Binary alloy on the three-layer fcc(100) film, with V₁, V₁′, V₁″, W and ε_A

The infinite three-layer fcc(100) film consists of the integer points (x, y, z) with x + y + z even and z = 0, 2 (type A) or 1 (type B), with metric R² = x² + y² + z². Each site has an occupation n = 0 or 1, and H = Σ V nᵢnⱼ + Σ W nᵢnⱼnₖ, counting each pair once, with couplings labelled by symmetry class. A solute atom also costs ε_A on type A. A solute atom has n = 1, and a host atom n = 0. W acts on every image of the equilateral triangle (0,0,0), (1,1,0), (1,0,1) (8/3 per site).

class | R² | example | pairs per site
1 | 2 | (0,0,0) to (1,0,1), A–B | 8/3
1′ | 2 | (0,0,0) to (1,1,0), A–A | 4/3
1″ | 2 | (1,0,1) to (0,1,1), B–B | 2/3

Bound the least energy per site E₀ at each concentration θ from 0 to 1, for (V₁, V₁′, V₁″, W, ε_A) = (12, 5, 6, −5, 12), (6, 6, 1, 1, 1) and (20, 11, 9, −10, 14).

With spatial averages θ = ⟨n⟩, P = ⟨nᵢnⱼ⟩ and T = ⟨nᵢnⱼnₖ⟩, the energy per site is E = (8/3)V₁P₁ + (4/3)V₁′P₁′ + (2/3)V₁″P₁″ + (8/3)WT + (2/3)ε_A θ_A. An inequality that holds in every state of a small cluster can be averaged over all the cluster's symmetry images. That makes it a linear constraint on these moments in any configuration, periodic or not. Below, a, b, c, … are the values on a cluster's sites, in order, and brackets give the classes of their pairs. Coexisting domains of two structures attain the chord between their points (θ, E). Kanamori's method proves a chord to be E₀ by writing E minus the chord as a sum of nonnegative terms. Overall θ = (2θ_A + θ_B)/3.

For (12, 5, 6, −5, 12), E = 8θ_A + 32P₁ + (20/3)P₁′ + 4P₁″ − (40/3)T. A search of periodic cells suggests these structures, with moments (θ_A, θ_B, P₁, P₁′, P₁″, T):
I: the pure host; (0, 0, 0, 0, 0, 0); θ = 0, E = 0
II: solute atoms only where 2x + z ≡ 1 mod 4 (6-site cell); (0, 1/2, 0, 0, 0, 0); θ = 1/6, E = 0
III: host atoms on type A and solute atoms on type B; (0, 1, 0, 0, 1, 0); θ = 1/3, E = 4
IV: solute atoms on type A and host atoms on type B; (1, 0, 0, 1, 0, 0); θ = 2/3, E = 44/3
V: host atoms only where 2x + z ≡ 1 mod 4 (6-site cell); (1, 1/2, 1/2, 1, 0, 1/2); θ = 5/6, E = 24
VI: the pure solute; (1, 1, 1, 1, 1, 1); θ = 1, E = 112/3

On the equilateral triangle a (0,0,0), b (1,1,0), c (1,0,1) [types AAB; ac, bc in class 1; abc in T], ⟨ac(1−b) + bc(1−a)⟩ = 2P₁ − 2T, so L₁ = P₁ − T ≥ 0.
Chord I–II is exact, as E = (40/3)L₁ + 8θ_A + (56/3)P₁ + (20/3)P₁′ + 4P₁″ ≥ 0.
On the regular tetrahedron a (0,0,0), b (1,1,0), c (1,0,1), d (0,1,1) [types AABB; ac, ad, bc, bd in class 1; ab in 1′; cd in 1″], the integer N = a+b+c+d has ⟨N⟩ = 2θ_A + 2θ_B and ⟨N²⟩ = 2θ_A + 2θ_B + 8P₁ + 2P₁′ + 2P₁″, so (N−1)(N−2) ≥ 0 gives L₂ = 1 − 2θ_A − 2θ_B + 4P₁ + P₁′ + P₁″ ≥ 0.
Chord II–III is exact, as E − (24θ − 4) = (40/3)L₁ + 4L₂ + (8/3)P₁ + (8/3)P₁′ ≥ 0.
On (0,0,0), (1,1,0), (1,0,1) [types AAB; ac, bc in 1; ab in 1′; abc in T], L₃ = ⟨(1−a)(1−b)(1−c)⟩ = 1 − 2θ_A − θ_B + 2P₁ + P₁′ − T ≥ 0.
Chord III–IV is exact, as E − (32θ − 20/3) = (32/3)L₁ + 4L₂ + (8/3)L₃ ≥ 0.
On (0,0,0), (1,0,1) [types AB; in class 1], L₄ = ⟨(1−a)(1−b)⟩ = 1 − θ_A − θ_B + P₁ ≥ 0.
Chord IV–V is exact, as E − (56θ − 68/3) = (20/3)L₁ + (20/3)L₃ + 12L₄ + 4(1 − θ_A) + 4P₁″ ≥ 0.
On (1,0,1), (0,1,1) [types BB; in class 1″], L₅ = ⟨(1−a)(1−b)⟩ = 1 − 2θ_B + P₁″ ≥ 0.
Chord V–VI is exact, as E − (80θ − 128/3) = (20/3)L₁ + (20/3)L₃ + 12L₄ + 4L₅ + 20(1 − θ_A) ≥ 0.

The formation energies E − (112/3)θ are −56/9 (II), −76/9 (III), −92/9 (IV) and −64/9 (V). A linear program at fixed θ also bounds E₀, starting from the range that the one-site moments leave each term alone (Fréchet's inequalities). The table gives its bound at the θ of II, III, IV and V as larger clusters are admitted, and the worst gap there, relative to the 460/81 by which IV beats a random arrangement with the same θ, which has E = 1648/81.

θ | 1/6 | 1/3 | 2/3 | 5/6 | gap
each term alone (Fréchet) | −8/9 | −16/9 | 32/3 | 24 | 102%
plus L on ≤ 3 sites | 0 | 2 | 44/3 | 24 | 35%
plus L on ≤ 4 sites | 0 | 4 | 44/3 | 24 | 0

For (6, 6, 1, 1, 1), E = (2/3)θ_A + 16P₁ + 8P₁′ + (2/3)P₁″ + (8/3)T. The candidates are:
I: θ = 0, E = 0
II: θ = 1/6, E = 0
VII: solute atoms only where 2x + z ≡ 0 mod 4 (6-site cell); (1/2, 0, 0, 0, 0, 0); θ = 1/3, E = 1/3
VIII: solute atoms only where y ≡ 0 mod 2 (6-site cell); (1/2, 1/2, 1/4, 0, 0, 0); θ = 1/2, E = 13/3
IV: θ = 2/3, E = 26/3
V: θ = 5/6, E = 18
VI: θ = 1, E = 28

Chord I–II is exact, as E = (2/3)θ_A + 16P₁ + 8P₁′ + (2/3)P₁″ + (8/3)T ≥ 0.
Chord II–VII is exact, as E − (2θ − 1/3) = (1/3)L₂ + (44/3)P₁ + (23/3)P₁′ + (1/3)P₁″ + (8/3)T ≥ 0.
Chord VII–VIII is exact, as E − (24θ − 23/3) = (1/3)L₂ + (22/3)L₃ + (1/3)P₁′ + (1/3)P₁″ + 10T ≥ 0.
On (0,0,0), (1,0,1), (0,1,1) [types ABB; ab, ac in 1; bc in 1″], (a+b+c−1)(a+b+c−2) ≥ 0 gives L₆ = 1 − θ_A − 2θ_B + 2P₁ + P₁″ ≥ 0.
On the sites of L₁, L₇ = ⟨c(1−a)(1−b)⟩ = θ_B − 2P₁ + T ≥ 0.
Chord VIII–IV is exact, as E − (26θ − 26/3) = 8L₃ + (2/3)L₆ + (2/3)L₇ + 10T ≥ 0.
Chord IV–V is exact, as E − (56θ − 86/3) = 8L₃ + 20L₄ + (2/3)L₆ + (32/3)L₇ ≥ 0.
Chord V–VI is exact, as E − (60θ − 32) = 8L₃ + (64/3)L₄ + (2/3)L₅ + (32/3)L₇ + 2(1 − θ_A) ≥ 0.
The formation energies E − 28θ are −14/3 (II), −9 (VII), −29/3 (VIII), −10 (IV) and −16/3 (V). At θ = 2/3 the linear program's bound, with Fréchet's inequalities always kept, drops from 26/3 to 17/2 without L₆. No other single L matters there.

For (20, 11, 9, −10, 14), E = (28/3)θ_A + (160/3)P₁ + (44/3)P₁′ + 6P₁″ − (80/3)T. The candidates are:
I: θ = 0, E = 0
II: θ = 1/6, E = 0
VII: θ = 1/3, E = 14/3
IV: θ = 2/3, E = 24
V: θ = 5/6, E = 112/3
VI: θ = 1, E = 170/3

Chord I–II is exact, as E = (80/3)L₁ + (28/3)θ_A + (80/3)P₁ + (44/3)P₁′ + 6P₁″ ≥ 0.
Chord II–VII is exact, as E − (28θ − 14/3) = (80/3)L₁ + (14/3)L₂ + 8P₁ + 10P₁′ + (4/3)P₁″ ≥ 0.
On the regular tetrahedron a (0,0,0), b (1,1,0), c (1,0,1), d (0,1,1) [types AABB; ac, ad, bc, bd in 1; ab in 1′; cd in 1″; abc, abd in T], L₈ = ⟨acd + bcd(1−a) + (1−a)(1−b)(1−c)(1−d)⟩ = 1 − 2θ_A − 2θ_B + 4P₁ + P₁′ + P₁″ − 2T ≥ 0.
Chord VII–IV is exact, as E − (58θ − 44/3) = (44/3)L₁ + (11/3)L₂ + 10L₃ + L₈ + (4/3)P₁″ ≥ 0.
Chord IV–V is exact, as E − (80θ − 88/3) = 12L₁ + (44/3)L₃ + 12L₄ + (8/3)(1 − θ_A) + 6P₁″ ≥ 0.
Chord V–VI is exact, as E − (116θ − 178/3) = 12L₁ + (44/3)L₃ + 12L₄ + 6L₅ + (80/3)(1 − θ_A) ≥ 0.
The formation energies E − (170/3)θ are −85/9 (II), −128/9 (VII), −124/9 (IV) and −89/9 (V).

The searches whose results were kept took 1 s.